Classical Heisenberg spins on the 1/5-depleted square lattice, with J₁, J₁′, J₂′ and J₃

The infinite 1/5-depleted square lattice consists of the integer points (x, y) with x + 2y not divisible by 5, with metric R² = x² + y². Each site has a classical unit vector S in three dimensions, and H = Σ J Sᵢ·Sⱼ, counting each pair once, with couplings labelled by symmetry class.

class | R² | example | pairs per site
1 | 1 | (1,0) to (2,0) | 1
1′ | 1 | (0,1) to (1,1) | 1/2
2′ | 2 | (1,0) to (2,1), ends share 2 class-1 neighbours | 1/2
3 | 4 | (1,0) to (3,0), a site at its midpoint | 1

Bound the ground-state energy per site, E₀, for (J₁, J₁′, J₂′, J₃) = (4, −4, 3, 2), (12, 10, 5, 7), (−8, 3, −4, −3) and (−6, 6, 1, 2).

Decimal bounds are rounded outwards (lower ones down, upper ones up). Gaps come from the printed bounds.

The Luttinger–Tisza method relaxes |S| = 1 on every site to ⟨|S|²⟩ = 1 on average. The energy is then a quadratic form in Fourier modes, so E₀ ≥ min λ(k), where λ is the lowest eigenvalue of Λ = ½ Σ J e^(ik·r), summed over the separations r from one sublattice to another. Here k·r = ux + vy, and the sublattices are those of (0,1), (0,2), (1,0) and (1,1). The nonzero upper entries are
Λ₁₂ = Λ₃₄ = (1/2)J₁ e^(iv) + (1/2)J₃ e^(2iu)
Λ₁₃ = Λ₂₄ = (1/2)J₁ e^(−iu) + (1/2)J₃ e^(2iv)
Λ₁₄ = (1/2)J₁′ e^(iu) + (1/2)J₂′ e^(i(−u+v))
Λ₂₃ = (1/2)J₁′ e^(iv) + (1/2)J₂′ e^(i(−u−v))

Symmetric points of the zone, with some exact eigenvalues, are:
k₁ = (0°, 0°): (J₁′ + J₂′ − 2J₁ − 2J₃)/2, (−J₁′ − J₂′)/2 (×2), (2J₁ + J₁′ + J₂′ + 2J₃)/2
k₂ = (36°, 72°)
k₃ = (108°, 36°): (2J₁ − J₁′ + J₂′ − 2J₃)/2, (J₁′ − J₂′)/2 (×2), (J₂′ + 2J₃ − 2J₁ − J₁′)/2

For (4, −4, 3, 2), in terms of each class's mean C = ⟨Sᵢ·Sⱼ⟩, the energy per site is E = 4C₁ − 2C₁′ + (3/2)C₂′ + 2C₃ ≥ −19/2. A squared sum of the spins a, b, c, … of a cluster is never negative, and averaging it over the cluster's symmetry images constrains these means. Brackets give the classes of its pairs. Elaborate squares can do better than simple ones, but are listed only where they match the best bound from λ.
On the square a (1,0), b (2,0), c (1,1), d (2,1) [ab, ac, bd, cd in class 1; ad, bc in 2′], ⟨|a + b + c + d|²⟩ = 4 + 8C₁ + 4C₂′, so L₁ = 1 + 2C₁ + C₂′ ≥ 0. So E + 13/2 = (3/2)L₁ + (1 + C₁) + 2(1 − C₁′) + 2(1 + C₃) ≥ 0.
In floating point, λ = −13/2, −4.3284, −7/2 at the symmetric points. The least found is −13/2, at k₁.
Collinear spins at azimuth k·r + φ on the site at r (one φ for each sublattice), with k = (0°, 0°), φ = (0°, 180°, 180°, 0°), all at polar angle 90° (as whenever none is given), have C = (−1, 1, 1, −1) and E = −13/2. So E₀ = −13/2. Relative to the size of the upper bound, the gaps were 46% (bonds) and 0 (squares). The lower bound used only ⟨|S|²⟩ = 1, so it holds for every mode. The uniform mode has eigenvalue 11/2, so at magnetization M, E ≥ −13/2 + 12M², and a field h ≥ 24, which adds −hM, saturates the spins.

For (12, 10, 5, 7), E = 12C₁ + 5C₁′ + (5/2)C₂′ + 7C₃ ≥ −53/2.
On the straight row a (1,0), b (2,0), c (3,0) [ab in 1; bc in 1′; ac in 3], L₂ = ⟨|a + b + c|²⟩ = 3 + 2C₁ + 2C₁′ + 2C₃ ≥ 0.
On the sites of L₂, ⟨|2a + b + c|²⟩ = 6 + 4C₁ + 2C₁′ + 4C₃, so L₃ = 3 + 2C₁ + C₁′ + 2C₃ ≥ 0. So E + 13 = (5/2)L₁ + (3/2)L₂ + 2L₃ ≥ 0.
Here λ = −23/2, −11.1023, −15/2 at the symmetric points. The least found is −62/5, at k = (4.1°, 39.4°). A grid of N steps along each reciprocal period misses at most B(2π/N)²/8, where B sums bounds on Λ's second derivatives in those phases. With B = 57/5, the grids N = 8, 64, 8192 (refined only where needed, in interval arithmetic) have the least λ = −12.3350, −12.3984, −62/5, and so prove E₀ ≥ −13.22, −12.413, −12.4001. The eigenvector there would need |S|² = (1.25, 0.75, 0.75, 1.25) on the sublattices.
Coplanar spins with k = (13.8°, 34.7°), φ = (0°, 107.3°, 155.8°, −97°) have C = (−0.78747, 0.11840, 0.62011, −0.70525) and E ≤ −12.2441. So −12.4001 ≤ E₀ ≤ −12.2441. The gaps were 116% (bonds), 6.2% (squares) and 1.3% (Luttinger–Tisza).

For (−8, 3, −4, −3), E = −8C₁ + (3/2)C₁′ − 2C₂′ − 3C₃ ≥ −29/2.
On the sites of L₂, ⟨|2a − b − c|²⟩ = 6 − 4C₁ + 2C₁′ − 4C₃, so L₄ = 3 − 2C₁ + C₁′ − 2C₃ ≥ 0. So E + 23/2 = (3/2)L₄ + 5(1 − C₁) + 2(1 − C₂′) ≥ 0.
Here λ = −23/2, −10.1394, −17/2 at the symmetric points. The least found is −23/2, at k₁.
Collinear spins with k = (0°, 0°), φ = (0°, 0°, 0°, 0°) have C = (1, 1, 1, 1) and E = −23/2. So E₀ = −23/2. The gaps were 26% (bonds) and 0 (squares).

For (−6, 6, 1, 2), E = −6C₁ + 3C₁′ + (1/2)C₂′ + 2C₃ ≥ −23/2.
On (1,0), (2,0), (1,1) [ab, ac in 1; bc in 2′], ⟨|2a − b − c|²⟩ = 6 − 8C₁ + 2C₂′, so L₅ = 3 − 4C₁ + C₂′ ≥ 0. So E + 21/2 = (1/2)L₅ + 4(1 − C₁) + 3(1 + C₁′) + 2(1 + C₃) ≥ 0.
Here λ = −7/2, −6.2082, −21/2 at the symmetric points. The least found is −21/2, at k₃.
Collinear spins with k = (108°, 36°), φ = (0°, −36°, 108°, 72°) have C = (1, −1, 1, −1) and E = −21/2. So E₀ = −21/2. The gaps were 9.5% (bonds) and 0 (squares).